Which of P, Q, G, T1 and T2 are needed: 6 electrons in 7 orbitals of formyl cyanide with its C2–C3 bond stretched to 1.95 Å

Formyl cyanide (C₂HNO, SMILES O=CC#N, with its heavy atoms numbered from the left), with its C2–C3 bond stretched from 1.45 to 1.95 Å. Bond lengths in Å: C3–N 1.15. We keep 6 electrons in 7 localized RHF/6-31G orbitals, and freeze the other 22. Filled in the mean field: 1 = σ(C2–C3), 2 = sp(N), 3 = π(C3–N). Empty: 4 = σ*(C2–C3), 5 = π*(C3–N), 6 = outer sp(N), 7 = outer π(C3–N). Outer orbitals lie beyond the valence shells.

H = Σ h_pq E_pq + ½ Σ (pq|rs)(E_pq E_rs − δ_qr E_ps), where E_pq = a_p†a_q + b_p†b_q, and a and b annihilate up and down electrons. Our bounds are for this finite model, defined by these rounded integrals, with h_pq = h_qp, (pq|rs) = (qp|rs) = (rs|pq) and all others zero. Repulsion integrals under 12 were replaced by their mean field. All energies are in millihartree.
h11 = −2387, h22 = −2777, h33 = −2617, h44 = −1701, h55 = −2301, h66 = −1346, h77 = −1423, h12 = 25, h13 = −1, h14 = 309, h24 = 46, h26 = 397, h35 = 154, h37 = 392, h46 = −21, h47 = −3, h56 = 1, h57 = −58, h67 = −3
(11|11) = 568, (11|22) = 234, (11|33) = 351, (11|44) = 517, (11|55) = 393, (11|66) = 215, (11|77) = 304, (22|22) = 765, (22|33) = 484, (22|44) = 209, (22|55) = 501, (22|66) = 628, (22|77) = 432, (33|33) = 520, (33|44) = 300, (33|55) = 528, (33|66) = 417, (33|77) = 443, (44|44) = 564, (44|55) = 333, (44|66) = 192, (44|77) = 264, (55|55) = 559, (55|66) = 428, (55|77) = 450, (66|66) = 556, (66|77) = 389, (77|77) = 407
(13|13) = 22, (14|14) = 141, (15|15) = 36, (23|23) = 44, (25|25) = 57, (26|26) = 136, (27|27) = 15, (35|35) = 161, (36|36) = 15, (37|37) = 70, (45|45) = 19, (56|56) = 17, (57|57) = 72, (67|67) = 41
(11|14) = −48, (11|24) = 16, (11|26) = −15, (11|35) = 107, (11|37) = −57, (11|57) = −49, (22|14) = −48, (22|24) = −45, (22|26) = −190, (22|35) = −175, (22|37) = −91, (22|46) = 26, (22|57) = 85, (33|14) = −90, (33|24) = −16, (33|26) = −88, (33|35) = −39, (33|37) = −95, (33|57) = 21, (44|14) = 40, (44|24) = 21, (44|26) = −14, (44|35) = 84, (44|37) = −47, (44|46) = −14, (44|57) = −38, (55|14) = −106, (55|24) = −16, (55|26) = −103, (55|35) = −23, (55|37) = −117, (55|57) = 15, (66|14) = −41, (66|24) = −35, (66|26) = −132, (66|35) = −136, (66|37) = −65, (66|46) = 20, (66|57) = 64, (77|14) = −71, (77|24) = −14, (77|26) = −67, (77|35) = −40, (77|37) = −65, (77|57) = 18
(13|15) = 27, (13|34) = −14, (13|45) = −19, (14|35) = −38, (14|37) = 32, (14|57) = 29, (15|25) = −12, (15|34) = −18, (15|45) = −25, (23|25) = −47, (23|56) = 14, (23|67) = 34, (24|26) = 16, (24|35) = 18, (25|56) = −15, (25|67) = −40, (26|35) = 69, (26|37) = 53, (26|46) = −13, (26|57) = −58, (27|36) = 14, (27|56) = −15, (34|45) = 13, (35|37) = 14, (35|57) = −88, (36|56) = −14, (37|57) = −14

We want the energy E of the lowest singlet to within 4. In which order should the standard conditions be added, and which make others redundant? The variational 2-RDM (two-electron reduced density matrix) lower bound, or bootstrap, is a semidefinite program. Its unknowns are the one- and two-body moments (expectation values), and it minimizes ⟨H⟩ under conditions that the true state meets. The moments that it finds, the minimizer, need not be those of any state. They can be taken real, and averaged over spin rotations. They obey the sum rules ⟨N⟩ = 6, ⟨E_pq N⟩ = 6⟨E_pq⟩ and ⟨S²⟩ = 0, with ⟨b_p†a_q S₊⟩ = 0 since S₊ = Σ a_p†b_p annihilates a singlet. The usual conditions are ⟨O†O⟩ ≥ 0 for every O that removes two electrons (the P condition), adds two (Q) or moves one (G), and each splits into a singlet and a triplet block by the spin of O. We start with P alone. We leave aside doublet T2, which is by far the largest block. At each step we try several further conditions, and keep the cheapest that meets the target, or else the cheapest that gains at least half as much as the best.

For orbital 1, say, α1 = a1†a1, β1 = b1†b1, α1′ = 1 − α1, n1 = E11, m1 = 2 − n1, S1 is its spin, and z1, s1 and d1 project on zero, single and double occupation. A configuration lists the number of electrons in each orbital. The upper bound comes from a truncated configuration-interaction (CI) trial state, here CISDT (up to three electrons moved from 2220000), at −9639.628. Its main configurations, with their weights rounded down, are 2220000 94.2%, 2200200 2.5%, 0222000 1.3%, 1211100 0.41%, 2110110 0.31%, 2020020 0.25%. We build several such states with the help of full CI, which is affordable here, and pick one with a small error. Full CI also guides the search, by showing how much is left to gain. Numbers are computed in floating point unless they are called proved. Proved bounds are rounded outwards. Unproved energies and gains can be off by 1 in their last digit, as we round them so that they add up. Working uses the printed numbers, an expectation value given without working uses the unrounded moments, and a 0 may be a small number rounded.

Step 1. P alone gives −12254.060, which leaves a gap of 2614.432. We show a few of the moments, rounded, in units of 10⁻³. We mostly pick ones that differ a lot from the trial state's, or that a test below depends on.
moment | meaning | trial state | minimizer
m3 | holes in π(C3–N) | 64 | 1999
z1 | σ(C2–C3) empty | 14 | −1946
z2 | sp(N) empty | 4 | −1838
m1m2 | holes in σ(C2–C3) times holes in sp(N) | 0 | 6377
S1·S2 | spin correlation of σ(C2–C3) and sp(N) | 0 | −2094
E41 | an electron from σ(C2–C3) to σ*(C2–C3) | 39 | −390
E62 | an electron from sp(N) to outer sp(N) | 5 | −652
Against the trial state, the minimizer changes the terms of H that move no electrons by −2225.32. Among the others, it saves most on moving an electron from sp(N) to outer sp(N) (−419.58).

To find the numbered tests, we scan thousands of simple inequalities at the minimizer, and pick a few that it breaks, favouring short ones with a large estimated gain.

(1) This tests a diagonal element of Q on σ(C2–C3), with u = a1†b1†.
⟨u†u⟩ = ⟨α1′β1′⟩ = ⟨z1⟩ = −1946, which is impossible. The trial state gives 14.1.

(2) This tests the spins and occupations of σ(C2–C3) and sp(N) with the G operators u = a1†a2 and v = b1†b2.
⟨u†u⟩ = ⟨α1′α2⟩ = ⟨½ m1 − ¼ m1m2 − ⅓ S1·S2⟩ = ½(−946) − ¼(6377) − ⅓(−2094) ≈ −1369, which is already impossible
⟨v†v⟩ = ⟨β1′β2⟩ = ⟨½ m1 − ¼ m1m2 − ⅓ S1·S2⟩ = ½(−946) − ¼(6377) − ⅓(−2094) ≈ −1369, which is already impossible
⟨u†v⟩ = ⟨a1†b2†b1a2⟩ = ⟨−⅔ S1·S2⟩ = −⅔(−2094) = 1396
For O = u − v, ⟨O†O⟩ = −1369 + (−1369) − 2(1396) = −5530, which is impossible. The trial state gives 34.

Erdahl's T1 condition is ⟨O†O + OO†⟩ ≥ 0 for any sum O of products of three annihilators. The three-body terms cancel. T2 is like T1, but for products of a creator followed by two annihilators. Doublet or quartet limits O to that spin.
A condition's cost is its number of Lagrange multipliers: one for an equation or inequality, and r(r + 1)/2 for each spin block with r rows, which makes 3724 for P, Q and G. Its least eigenvalue is that of its matrix at the current minimizer, in the moments' units, with a row for each distinct product of operators. Its gain is the rise in the bound when we add it and solve again.
condition | cost | least eigenvalue | gain
singlet Q | 406 | −1998 | 2041.773
triplet Q | 231 | −500 | 1405.236
singlet G | 1225 | −5993 | 2587.502
triplet G | 1225 | −2997 | 2169.164
doublet T1 | 6328 | −1999 | 2591.968
quartet T1 | 630 | −500 | 1416.479
quartet T2 | 10878 | −2998 | 2585.569
We keep triplet Q, and the gap falls to 1209.196.

Step 2.
moment | meaning | trial state | minimizer
z1 | σ(C2–C3) empty | 14 | −974
z2 | sp(N) empty | 4 | −929
m1m2 | holes in σ(C2–C3) times holes in sp(N) | 0 | 2714
S1·S2 | spin correlation of σ(C2–C3) and sp(N) | 0 | −2017
E53² | a pair from π(C3–N) to π*(C3–N) | −312 | −1190
With K = n4 + n5 + n6 + n7 electrons excited, ⟨K(K − 1)⟩/⟨K⟩ would be 1 for double excitations alone. It is 0.99 in the trial state and 1.84 in the minimizer, whose excitations come in larger bunches.

(3) This tests the spins and occupations of sp(N) with the G operators u = α2′ and v = β2.
⟨u†u⟩ = ⟨α2′⟩ = ⟨½ m2⟩ = ½(70) = 35
⟨v†v⟩ = ⟨β2⟩ = ⟨1 − ½ m2⟩ = 1000 − ½(70) = 965
⟨u†v⟩ = ⟨α2′ − α2′β2′⟩ = ⟨½ m2 − z2⟩ = ½(70) − (−929) = 964
For O = 3u − 2v, ⟨O†O⟩ = 9(35) + 4(965) − 12(964) = −7393, which is impossible. The trial state gives 4001.

(4) An orbital that is empty or doubly occupied acts as a spin ½ (Anderson's pseudospin), which adding a pair flips. W = ¼[(n1 − 1)(n4 − 1) + (E14² + E41²)] is a product of the pseudospins of σ(C2–C3) and σ*(C2–C3). It is ¼ or −¾ if neither is singly occupied, and otherwise 0. So W ≥ −¾(1 − s1).
⟨¾(1 − s1) + W⟩ = ⟨½ − ½ m1 + ¼ n4 + (3/2) z1 − ¼ m1n4 + ½ E41²⟩ = 500 − ½(26) + ¼(31) + (3/2)(−974) − ¼(47) + ½(0) = −978, which is impossible. The trial state gives 383.

condition | cost | least eigenvalue | gain
singlet Q | 406 | −978 | 1061.081
singlet G | 1225 | −2374 | 1184.321
triplet G | 1225 | −1408 | 948.997
doublet T1 | 6328 | −988 | 1186.916
quartet T1 | 630 | −14 | 11.243
quartet T2 | 10878 | −1411 | 1180.988
The last addition has cut the gain of quartet T1 from 1416.479 to 11.243. We keep singlet Q, and the gap falls to 148.115.

Step 3.
moment | meaning | trial state | minimizer
d5 | π*(C3–N) doubly occupied | 28 | 101
m2 | holes in sp(N) | 14 | 143
m3n4 | holes in π(C3–N) times electrons in σ*(C2–C3) | 6 | 245
S5·S6 | spin correlation of π*(C3–N) and outer sp(N) | 0 | 20
E62E53 | electrons from sp(N) to outer sp(N) and from π(C3–N) to π*(C3–N) | −109 | −565
⟨K(K − 1)⟩/⟨K⟩ is 3.90, against 0.99 in the trial state.

(5) The spin of outer π(C3–N) can couple to π*(C3–N) only while that holds one electron, and S5·S7 is −¾ in a singlet and ¼ in a triplet. So S5·S7 ≥ −¾ s5.
⟨¾ s5 + S5·S7⟩ = ¾(−67) + 0 ≈ −50, which is impossible. The trial state gives 6.2.

(6) This tests a diagonal element of T2 on π*(C3–N) and outer sp(N), with u = b5†a5b6, writing (u,v) for ⟨u†v + vu†⟩.
(u,u) = ⟨α5β5′β6 + α5′β5β6′⟩ = ⟨½ n5 − d5 − ⅔ S5·S6⟩ = ½(135) − 101 − ⅔(20) ≈ −47, which is impossible. The trial state gives 4.4.

condition | cost | least eigenvalue | gain
singlet G | 1225 | −328 | 130.950
triplet G | 1225 | −52 | 19.433
doublet T1 | 6328 | −145 | 127.204
quartet T1 | 630 | −65 | 19.409
quartet T2 | 10878 | −166 | 127.367
The last addition has raised the gain of quartet T1 from 11.243 to 19.409. We keep singlet G, and the gap falls to 17.165.

Step 4.
moment | meaning | trial state | minimizer
z1 | σ(C2–C3) empty | 14 | 27
m1n5 | holes in σ(C2–C3) times electrons in π*(C3–N) | 6 | 91
n4n5 | electrons in σ*(C2–C3) times electrons in π*(C3–N) | 5 | 87
S1·S4 | spin correlation of σ(C2–C3) and σ*(C2–C3) | −2 | −3
E41² | a pair from σ(C2–C3) to σ*(C2–C3) | −228 | −308
Against the trial state, the minimizer changes the terms of H that move no electrons by +22.97. Among the others, it saves most on moving a pair from σ(C2–C3) to σ*(C2–C3) (−11.33), then two electrons from σ(C2–C3) and π(C3–N) to σ*(C2–C3) and π*(C3–N) (−5.69), then a pair from sp(N) to outer sp(N) (−5.54).
⟨K(K − 1)⟩/⟨K⟩ is 2.52, against 0.99 in the trial state.

(7) W = 2 S1·S4 + S1·S3 vanishes unless σ(C2–C3) has an unpaired electron. If only orbital 4 has one too, W ≥ −3/2, and if only 3 has, W ≥ −¾. If both have, W is ¾ in the quartet and −¾ ± ½√3 in the doublets. So, rounding down, W ≥ −(13/8) s1.
⟨(13/8) s1 + 2 S1·S4 + S1·S3⟩ = (13/8)(−1) + 2(−3) + (−3) ≈ −10.6, which is impossible. The trial state gives 3.9.

(8) This tests the amplitude for moving two electrons from σ(C2–C3) and π(C3–N) to σ*(C2–C3) and π*(C3–N) with the T2 operators u = b1†a1a4 and v = b5†a1a3.
(u,u) = ⟨α1β1′α4 + α1′β1α4′⟩ = ⟨½ m1 − z1 + ⅔ S1·S4⟩ = ½(53) − 27 + ⅔(−3) = −2.5, which is already impossible
(v,v) = ⟨α1α3β5′ + α1′α3′β5⟩ = ⟨1 − ½ m1 − ½ m3 − ½ n5 + ¼ m1m3 + ¼ m1n5 + ¼ m3n5 + ⅓ S1·S3 + ⅓ S1·S5 + ⅓ S3·S5⟩ = 1000 − ½(53) − ½(75) − ½(72) + ¼(78) + ¼(91) + ¼(136) + ⅓(−3) + ⅓(3) + ⅓(−3) ≈ 975
(u,v) = ⟨−a4†b5†b1a3⟩ = ⟨−⅙ E41E53 − ⅓ E51E43⟩ = −⅙(62) − ⅓(228) ≈ −86
For O = 15u + v, (O,O) = 225(−2.5) + 975 + 30(−86) = −2167.5, which is impossible. The trial state gives 508.

condition | cost | least eigenvalue | gain
triplet G | 1225 | −30 | 6.485
doublet T1 | 6328 | −30 | 11.676
quartet T1 | 630 | −3.9 | 2.276
quartet T2 | 10878 | −32 | 12.879
We keep triplet G, and the gap falls to 10.680.

Step 5. The unit is now 10⁻⁴.
moment | meaning | trial state | minimizer
d5 | π*(C3–N) doubly occupied | 278 | 353
m1m2 | holes in σ(C2–C3) times holes in sp(N) | 3 | 272
m1n5 | holes in σ(C2–C3) times electrons in π*(C3–N) | 64 | 352
m3n5 | holes in π(C3–N) times electrons in π*(C3–N) | 1120 | 1366
E41² | a pair from σ(C2–C3) to σ*(C2–C3) | −2277 | −2686
⟨K(K − 1)⟩/⟨K⟩ is 1.74, against 0.99 in the trial state.

(9) This tests the amplitude for moving two electrons from π(C3–N) and σ*(C2–C3) to σ(C2–C3) and π*(C3–N) with the T1 operators u = b1a3a5, v = a3b3a4 and w = a1b3a5.
(u,u) = ⟨β1α3α5 + β1′α3′α5′⟩ = ⟨½ n5 + ¼ m1m3 − ¼ m1n5 − ¼ m3n5 − ⅓ S1·S3 − ⅓ S1·S5 + ⅓ S3·S5⟩ = −19, which is already impossible
(v,v) = ⟨α3β3α4 + α3′β3′α4′⟩ = ⟨½ n4 + z3 − ½ m3n4⟩ = 460
(w,w) = ⟨α1β3α5 + α1′β3′α5′⟩ = ⟨½ n5 + ¼ m1m3 − ¼ m1n5 − ¼ m3n5 − ⅓ S1·S3 + ⅓ S1·S5 − ⅓ S3·S5⟩ = 11
(u,v) = ⟨−a5†b1†b3a4⟩ = ⟨−⅓ E13E54 − ⅙ E53E14⟩ = −117
(u,w) = ⟨−a1†b3†b1a3⟩ = ⟨⅔ S1·S3⟩ = −11
(v,w) = ⟨a1†a5†a4a3⟩ = ⟨⅙ E13E54 − ⅙ E53E14⟩ = 107
For O = 6u + 2v − w, (O,O) = 36(−19) + 4(460) + 11 + 24(−117) − 12(−11) − 4(107) = −1937, which is impossible. The trial state gives 863.

(10) This tests the amplitude for moving two electrons from π(C3–N) and σ*(C2–C3) to σ(C2–C3) and π*(C3–N) with the T2 operators u = b5†a3a5 and v = b4†a1a5.
(u,u) = ⟨α3α5β5′ + α3′α5′β5⟩ = ⟨½ n5 − d5 + ⅔ S3·S5⟩ = ½(734) − 353 + ⅔(−32) ≈ −7.3, which is already impossible
(v,v) = ⟨α1β4′α5 + α1′β4α5′⟩ = ⟨½ n5 + ¼ m1n4 − ¼ m1n5 − ¼ n4n5 + ⅓ S1·S4 + ⅓ S1·S5 + ⅓ S4·S5⟩ = ½(734) + ¼(852) − ¼(352) − ¼(321) + ⅓(−19) + ⅓(13) + ⅓(−12) ≈ 406
(u,v) = ⟨−a1†b5†b4a3⟩ = ⟨−⅓ E13E54 − ⅙ E53E14⟩ = −⅓(448) − ⅙(−196) ≈ −117
For O = 4u + v, (O,O) = 16(−7.3) + 406 + 8(−117) ≈ −647, which is impossible. The trial state gives 62.

condition | cost | least eigenvalue | gain
doublet T1 | 6328 | −73 | 6.338
quartet T1 | 630 | −32 | 1.066
quartet T2 | 10878 | −84 | 6.401
We keep doublet T1, and the gap falls to 4.342.

We stop here, at our limit of five steps.

The bound falls short of the target.

T2′ extends T2 by letting each of its two squares add its own single annihilators, on any of the same orbitals, to O.
We are left with singlet P, triplet P, triplet Q, singlet Q, singlet G, triplet G and doublet T1, which cost 10052 and leave 4.342. For comparison, P, Q and G leave 10.680, and all nine blocks leave 3.643. Adding all of T2′ to those, at a cost of 74781, would leave 2.435.

For the conditions that we kept, the Lagrange multipliers write H as a constant plus terms with nonnegative expectation values (a sum-of-squares certificate, too long to print). Rounding them and the trial state, checking in exact arithmetic and rounding the result outwards proves −9643.970 ≤ E ≤ −9639.627.
Evaluating the certificate in the trial state shows where the remaining gap is, rounded so as to add up: 0.332 in singlet P, 0.121 in triplet P, 0.077 in singlet Q, 2.070 in singlet G, 0.698 in triplet G and 1.044 in doublet T1. The other condition has under 0.001. Full CI gives −9641.882, so 2.254 of the gap is the trial state's own error.